A one-dimensional cluster A₂B₂C with contact forces

The real line holds two bosons A of mass 2, two bosons B of mass 1 and one particle C of mass 2. H = Σpᵢ²/2mᵢ + Σgᵢⱼδ(xᵢ − xⱼ) over ten pairs (ħ = 1), where g(AA) = −1, g(AB) = −3, g(AC) = −2, g(BB) = 1 and g(BC) = −1. Is A₂B₂C stable, and where is the bottom E of its spectrum?

Decimal bounds, including those on the margin of stability, are rounded outwards (lower ones down, upper ones up). Percentages come from the printed bounds.

A pair of reduced mass μ has the cusp exp(−κ|x|), with κ = −μg: κ(AA) = 1 × 1 = 1, κ(AB) = 3 × 2/3 = 2, κ(AC) = 2 × 1 = 2, κ(BB) = −1 × 1/2 = −1/2 and κ(BC) = 1 × 2/3 = 2/3. So A₂ is bound at −½ × 1 × 1 = −1/2, AB is bound at −½ × 2 × 3 = −3, AC is bound at −½ × 2 × 2 = −2 and BC is bound at −½ × 2/3 × 1 = −1/3.

Hall–Post: the internal kinetic energy is the sum of the pairs' relative ones with weights (mᵢ + mⱼ)/8, and each weight divides that pair's energy. Dropping the BB repulsion leaves E ≥ −(1/2)/(1/2) − 4 × 3/(3/8) − 2 × 2/(1/2) − 2 × (1/3)/(3/8) = −385/9 ≥ −42.7778.

Barta: E is at least the least Hψ/ψ of any positive ψ. The product ψ of the ten cusps cancels every δ, and decays in each gap at the rate a = Σκ of the pairs spanning it. With vᵢ = −∂ᵢ ln ψ/mᵢ, the 16 orderings up to reflection have
ordering | a | v | Hψ/ψ = −Σ½mv² | probability
AABBC | 7, 12, 49/6, 16/3 | −7/2, −5/2, 23/6, 17/6, 8/3 | −1331/36 | 0.0330
AABCB | 7, 12, 49/6, 25/6 | −7/2, −5/2, 23/6, 2, 25/6 | −1387/36 | 0.0422
AACBB | 7, 12, 28/3, 25/6 | −7/2, −5/2, 4/3, 31/6, 25/6 | −1523/36 | 0.0369
ABABC | 7, 43/6, 49/6, 16/3 | −7/2, −1/6, −1/2, 17/6, 8/3 | −851/36 | 0.0552
ABACB | 7, 43/6, 49/6, 25/6 | −7/2, −1/6, −1/2, 2, 25/6 | −907/36 | 0.0707
ABBAC | 7, 43/6, 25/3, 16/3 | −7/2, −1/6, −7/6, 3/2, 8/3 | −803/36 | 0.0541
ABBCA | 7, 43/6, 25/3, 7 | −7/2, −1/6, −7/6, 2/3, 7/2 | −923/36 | 0.0412
ABCAB | 7, 43/6, 43/6, 25/6 | −7/2, −1/6, 0, 3/2, 25/6 | −835/36 | 0.0805
ABCBA | 7, 43/6, 43/6, 7 | −7/2, −1/6, 0, 1/6, 7/2 | −883/36 | 0.0240
ACABB | 7, 25/3, 28/3, 25/6 | −7/2, −2/3, −1/2, 31/6, 25/6 | −1259/36 | 0.0532
ACBAB | 7, 25/3, 43/6, 25/6 | −7/2, −2/3, 7/6, 3/2, 25/6 | −875/36 | 0.0693
BAABC | 25/6, 43/6, 49/6, 16/3 | −25/6, −3/2, −1/2, 17/6, 8/3 | −803/36 | 0.0927
BAACB | 25/6, 43/6, 49/6, 25/6 | −25/6, −3/2, −1/2, 2, 25/6 | −859/36 | 0.1187
BABAC | 25/6, 43/6, 25/3, 16/3 | −25/6, −3/2, −7/6, 3/2, 8/3 | −755/36 | 0.0909
BACAB | 25/6, 43/6, 43/6, 25/6 | −25/6, −3/2, 0, 3/2, 25/6 | −787/36 | 0.0676
BBAAC | 25/6, 28/3, 25/3, 16/3 | −25/6, −31/6, 1/2, 3/2, 8/3 | −1139/36 | 0.0698
The least value, in AACBB, proves E ≥ −1523/36 ≥ −42.3056. The probabilities go as 1/Πa, halved for ABCBA and BACAB with no separate mirror image, and averaging with their unrounded values gives E ≤ −26.2491.

The v need not be a gradient. Squaring ∂ᵢ + mᵢvᵢ proves E ≥ −max Σ½mv² whenever the separation speeds of two neighbours, before and after their exchange, add up to at least −2g: 2 for AA, 6 for AB, 4 for AC, −2 for BB and 2 for BC. The optimum rounds to this, with v reversed and negated in mirror images.
ordering | v | Σ½mv²
AABBC | −3.05, −2.05, 3.11, 2.11, 2.5 | 26.8171
AABCB | −3.02, −2.02, 2.84, 1.87, 3.48 | 26.7857
AACBB | −2.9, −1.9, 1.16, 4.13, 3.13 | 26.7925
ABABC | −3.75, −0.93, −0.09, 2.82, 2.88 | 26.77365
ABACB | −3.66, −1.1, 0.04, 2.13, 4.07 | 26.82155
ABBAC | −3.76, −0.39, −1.39, 1.7, 2.96 | 26.8313
ABBCA | −3.68, −0.04, −1.04, 0.74, 3.48 | 26.742
ABCAB | −3.65, −0.71, −0.05, 1.86, 4.42 | 26.80485
ABCBA | −3.66, −0.22, 0, 0.22, 3.66 | 26.8396
ACABB | −3.17, −0.87, 0.07, 4.46, 3.46 | 26.7423
ACBAB | −3.49, −0.93, 0.41, 2.02, 4.38 | 26.80165
BAABC | −4.71, −1.53, −0.53, 3.09, 2.87 | 26.7248
BAACB | −4.81, −1.37, −0.37, 2.03, 4.25 | 26.734
BABAC | −4.61, −1.98, −0.76, 1.62, 3.06 | 26.82325
BACAB | −4.66, −1.6, 0, 1.6, 4.66 | 26.8356
BBAAC | −3.64, −4.64, 0.14, 1.14, 2.84 | 26.7744
In BAACB, for instance, BA has 3.44 + 2.56 = 6 with ABACB, AA has 2 × 1 = 2, AC has 2.4 + 1.6 = 4 with BACAB and CB has 2.22 − 0.22 = 2 with BAABC. Hence E ≥ −26.8396.

For an upper bound, let the rate in a gap depend freely on the two groups that it separates: a = 7 for A–AB₂C, 4.3 for B–A₂BC, 5.6 for C–A₂B₂, 11.1 for A₂–B₂C, 7.7 for AB–ABC, 8.6 for AC–AB₂, 8.7 for B₂–A₂C and 8.3 for BC–A₂B.
ordering | probability | v | Σ½mv² | contacts Σga
AABBC | 0.0374 | −3.5, −2.05, 2.8, 2.7, 2.8 | 31.86 | −7 − 33.3 + 8.3 − 5.6 = −37.6
AABCB | 0.0487 | −3.5, −2.05, 2.8, 2, 4.3 | 33.62 | −7 − 33.3 − 8.3 − 4.3 = −52.9
AACBB | 0.0464 | −3.5, −2.05, 1.2, 4.4, 4.3 | 36.82 | −7 − 22.2 − 8.7 + 4.3 = −33.6
ABABC | 0.0539 | −3.5, −0.7, −0.3, 2.7, 2.8 | 24.07 | −21 − 23.1 − 24.9 − 5.6 = −74.6
ABACB | 0.0702 | −3.5, −0.7, −0.3, 2, 4.3 | 25.83 | −21 − 23.1 − 16.6 − 4.3 = −65
ABBAC | 0.0520 | −3.5, −0.7, −0.9, 1.5, 2.8 | 22.99 | −21 + 7.7 − 25.8 − 11.2 = −50.3
ABBCA | 0.0416 | −3.5, −0.7, −0.9, 0.8, 3.5 | 25.79 | −21 + 7.7 − 8.6 − 14 = −35.9
ABCAB | 0.0757 | −3.5, −0.7, 0, 1.7, 4.3 | 24.63 | −21 − 7.7 − 15.4 − 12.9 = −57
ABCBA | 0.0232 | −3.5, −0.7, 0, 0.7, 3.5 | 24.99 | −21 − 7.7 − 7.7 − 21 = −57.4
ACABB | 0.0600 | −3.5, −0.8, −0.05, 4.4, 4.3 | 31.82 | −14 − 17.2 − 26.1 + 4.3 = −53
ACBAB | 0.0677 | −3.5, −0.8, 0.9, 1.7, 4.3 | 25.43 | −14 − 8.6 − 23.1 − 12.9 = −58.6
BAABC | 0.0877 | −4.3, −1.7, −0.3, 2.7, 2.8 | 23.71 | −12.9 − 7.7 − 24.9 − 5.6 = −51.1
BAACB | 0.1143 | −4.3, −1.7, −0.3, 2, 4.3 | 25.47 | −12.9 − 7.7 − 16.6 − 4.3 = −41.5
BABAC | 0.0847 | −4.3, −1.7, −0.9, 1.5, 2.8 | 22.63 | −12.9 − 23.1 − 25.8 − 11.2 = −73
BACAB | 0.0616 | −4.3, −1.7, 0, 1.7, 4.3 | 24.27 | −12.9 − 15.4 − 15.4 − 12.9 = −56.6
BBAAC | 0.0749 | −4.3, −4.4, 0.05, 1.5, 2.8 | 29.02 | 4.3 − 26.1 − 8.6 − 11.2 = −41.6
The unrounded entries give E ≤ −26.4700, and sums of 3, 8 and 24 such functions, with identical particles told apart and then symmetrized, give −26.5201, −26.5874 and −26.6074 (2.4 s).

Against E ≤ −26.6074, relative gaps are 61% for Hall–Post, 59% for Barta and 0.67% for the unrounded v, whose bound is −26.7847 (40 ms). Dropping the BB repulsion lowers that to −28.610. Uncertified, the optimum's multipliers (and the trial state) give probability 0.108 (0.110) to BAACB, 0.080 (0.083) to BAABC and 0.076 (0.083) to BABAC, the trial state's three likeliest orderings, while ⟨δ⟩ is 3.02 (3.07) for AA, 2.88 (2.86) for AB, 3.25 (3.24) for AC, 1.67 (1.74) for BB and 2.31 (2.33) for BC.

The same bound on the fragments gives thresholds of at least −16.6968 for B + A₂BC, at least −15.8556 for C + A₂B₂, at least −10.2101 for A + AB₂C, at least −9.5304 for AB + ABC, at least −8.7496 for BC + A₂B, at least −7.3373 for AC + AB₂, at least −5.7456 for B₂ + A₂C and at least −1.0359 for A₂ + B₂C. So A₂B₂C is stable, by at least 9.9106, or about 37% of |E|.